The critical coupling of a finite-range well in four dimensions

A particle in four dimensions has H = p² − λv, with ħ = 1, v = r²(1 − r²) for r < 1 and v = 0 beyond. Enclose the coupling λ₁ above which it has a negative level.

Bounds are rounded outwards (lower ones down, upper ones up), and β is rounded up. Gaps and percentages come from the rounded numbers as printed.

The lowest state f is radial. Here ∇²f = f″ + 3f′/r, with weight r³. At zero energy f ∝ 1/r² outside, so f′(1) = −2f(1). Let G invert f ↦ −∇²f; here Grⁿ = ((n + 4)/2 − rⁿ⁺²)/((n + 2)(n + 4)). Then 1/λ₁ is the top eigenvalue of the positive Birman–Schwinger operator K = Gv. The trace of K is (Gv)(0) = 1/8 − 1/12 = 1/24, so λ₁ ≥ 24.

For f > 0 and g = Kf, −∇²g = vf, so Barta's inequality and the Rayleigh quotient of g give inf f/g ≤ λ₁ ≤ ∫vfg/∫vg². Integrals use ∫rⁿ = 1/(n + 4) with the weight.

With f = 1, vf = r² − r⁴ and g = (1/48)h, where h = 2 − 2r⁴ + r⁶.
  (2 − 2r⁴ + r⁶)(f/g − 24) = 48r⁴ − 24r⁶ = r⁴(48 − 24r²) ≥ 0
  ∫vfh = 1/3 − 1/4 − 1/5 + 1/4 − 1/14 = 13/210
  ∫vh² = 2/3 − 1/2 − 4/5 + 1 − 1/2 + 5/18 − 1/20 = 17/180
So λ₁ ≥ 24 and λ₁ ≤ 48·(13/210)/(17/180) = 3744/119 < 31.4622.

With f = 2 − 2r⁴ + r⁶, vf = 2r² − 2r⁴ − 2r⁶ + 3r⁸ − r¹⁰ and g = (1/840)h, where h = 56 − 70r⁴ + 35r⁶ + 21r⁸ − 21r¹⁰ + 5r¹².
  (56 − 70r⁴ + 35r⁶ + 21r⁸ − 21r¹⁰ + 5r¹²)(f/g − 30) = 420r⁴ − 210r⁶ − 630r⁸ + 630r¹⁰ − 150r¹² = r⁴(1 − r²)[150r²(r² − 8/5)² + (360 − 234r²)] + 60r⁴ ≥ 0
  ∫vfh = 56/3 − 14 − 126/5 + 63/2 + 4 − 91/4 + 185/18 + 3 − 47/11 + 3/2 − 5/26 = 65107/25740
  ∫vh² = 1568/3 − 392 − 784 + 980 + 238 − 1813/2 + 6097/18 + 1113/4 − 6139/22 + 399/8 + 91/2 − 123/4 + 47/6 − 25/32 = 214697/3168
So λ₁ ≥ 30 and λ₁ ≤ 840·(65107/25740)/(214697/3168) < 31.3515.

By the trace, K's other eigenvalues are at most 1/24 − 398723/12500544 ≤ 0.0098 = β. This f has ∫vf² = 2/3 − 1/2 − 4/5 + 1 − 1/2 + 5/18 − 1/20 = 17/180, and Temple's inequality for K gives λ₁ ≥ (∫vfg − β∫vf²)/(∫vg² − β∫vfg) = (9301/3088800 − 0.0098·(17/180))/(30671/319334400 − 0.0098·(9301/3088800)) > 31.3457.

So 31.3457 ≤ λ₁ ≤ 31.3515, a gap of 0.019% of λ₁ itself. Numerically (uncertified) λ₁ ≈ 31.34939. On the same scale the lower bounds 24.0000, 24.0000, 30.0000 and 31.3457 miss it by 23%, 23%, 4.3% and 0.012%, and the upper bounds 31.4622 and 31.3515 by 0.36% and 0.0067%.